CH₃ torsion in 1-methylbicyclo[1.1.1]pentane: the A–E splitting

The CH₃ group of 1-methylbicyclo[1.1.1]pentane (SMILES CC12CC(C1)C2), in one puckered conformation, turns about its C–C bond. In cm⁻¹, on 2π-periodic functions,

H = −5.48 d²/dφ² + V, V = 905(1 − cos 3φ)/2 + 3(1 − cos 6φ)/2.

V was fitted to MP2/def2-TZVP energies along a relaxed scan, and F = 5.48 comes from the reduced moment of inertia; the rounded numbers define H.

H mixes the waves exp(imφ) only within a class of m modulo 3. Let E_A and E_E be the lowest levels for m ≡ 0 and m ≡ 1, and bound δ = E_E − E_A. All claims are about this model, not about experiment.

Bounds, including derived ones, are rounded outwards (lower ones down, upper ones up). Widths, ratios and the difference of two Ritz values come from the printed numbers.

With c = cos 3φ, V = 455.5 − 452.5c − 3c² ≥ 0. The positive function exp(bc) has local energy Hψ/ψ = V + 49.32(bc − b²(1 − c²)). At b = 2.03 that is 252.2572 − 352.3804c + 200.2428c², least at c = 0.880, so by Barta's inequality both levels are at least 97.23.

In plane waves the diagonal is 5.48m² + 454, and m is coupled to m ± 3 by −226.25 and to m ± 6 by −0.75. For E_E keep the 5 waves m = −5, −2, 1, 4, 7, whose diagonal entries are 591, 475.92, 459.48, 541.68, 722.52. The lowest eigenvector of this block is about (0.267, 0.564, 0.640, 0.420, 0.156), and gives E_E ≤ 111.4.

Since V ≥ 0 and E_E ≤ 111.4, on the omitted waves H − E_E is at least the diagonal matrix 5.48m² − 111.4, which is 239.32 at m = −8, 436.6 at m = 10, 551.68 at m = −11 and 814.72 at m = 13, and larger beyond. Eliminating them (a Schur complement) therefore takes at most Σₘ H_am H_mb/(5.48m² − 111.4) from the block, as a matrix in a and b. The corners lose 226.25²/239.32 + 0.75²/551.68 = 213.89 at m = −5 and 226.25²/436.6 + 0.75²/814.72 = 117.25 at m = 7; the off-diagonal entries beside them lose 0.709 and 0.389, and the diagonal loses 0.00235 at m = −2 and 0.00129 at m = 4. With 81.9 subtracted from its diagonal, the lowered block has the positive pivots 295.2, 219.5, 143.2, 99.88, 3.7. So E_E ≥ 81.9.

Keeping more waves of least |m| in each class gives (fewer than 3 do not bound δ, and are left out):

waves | E_A | E_E | δ | width/final δ | time
3 | [−862, 158] | ≤ 161.5 | no bound | – | 4 ms
5 | [92.0, 109.8] | [81.9, 111.4] | [−28, 20] | 690000 | 20 ms
7 | [102.73, 103.49] | [102.4, 103.8] | [−1.1, 1.1] | 31000 | 30 ms
9 | [103.031, 103.052] | [103.025, 103.064] | [−0.027, 0.033] | 860 | 50 ms
11 | [103.03722, 103.03753] | [103.03720, 103.03788] | [−0.00033, 0.00066] | 14 | 60 ms
13 | [103.0372889, 103.0372916] | [103.0373582, 103.0373652] | [6.66×10⁻⁵, 7.63×10⁻⁵] | 0.14 | 90 ms
15 | [103.037289334, 103.037289349] | [103.037359401, 103.037359446] | [7.0052×10⁻⁵, 7.0112×10⁻⁵] | 0.00086 | 100 ms
17 | [103.03728933614, 103.03728933620] | [103.03735940750, 103.03735940770] | [7.007130×10⁻⁵, 7.007156×10⁻⁵] | 3.7×10⁻⁶ | 200 ms

With 3 waves the omitted floor, 137 at |m| = 5, is not above the rounded upper bound 161.5, so E_E has no Schur bound. Barta's bound misses E_A by 5.8, or 83000 times δ, and the Schur bound overtakes it with 7 waves. The two levels' brackets separate with 13 waves. The difference of two Ritz values is no bound: with 11 waves it is 0.00035. For 1-methylbicyclo[1.1.1]pentane the splitting is 2.1006 to 2.1007 MHz, 1.28×10⁻⁵ of the free rotor's value 5.48 cm⁻¹.

Changing one thing at a time:

change | waves | E_A | δ | lower end/7.007130×10⁻⁵
CD₃ (F = 2.85) | 21 | [74.983, 74.984] | [7.908×10⁻⁸, 7.910×10⁻⁸] | 0.00113
CT₃ (F = 1.97) | 25 | [62.583, 62.584] | [5.806×10⁻¹⁰, 5.807×10⁻¹⁰] | 8.29×10⁻⁶
cos 6φ term dropped | 17 | [102.45, 102.46] | [7.17486×10⁻⁵, 7.17488×10⁻⁵] | 1.02
coefficient 905 lowered to 770 | 15 | [94.870, 94.871] | [0.0002332, 0.0002333] | 3.33
coefficient 905 raised to 1000 | 17 | [108.42, 108.43] | [3.152×10⁻⁵, 3.153×10⁻⁵] | 0.450

Without the term in cos 6φ H is Mathieu's operator with q = 905/49.32 ≈ 18.3496. The deep-well formula 295.92·√(2/π)·q^(3/4)·exp(−4√q) gives 7.575×10⁻⁵, which is 1.06 times the certified 7.17486×10⁻⁵.

Gaps and ratios use the printed bounds unless stated. Intermediate decimals and uncertified values are each rounded from full precision. The final splitting is the row with 17 waves.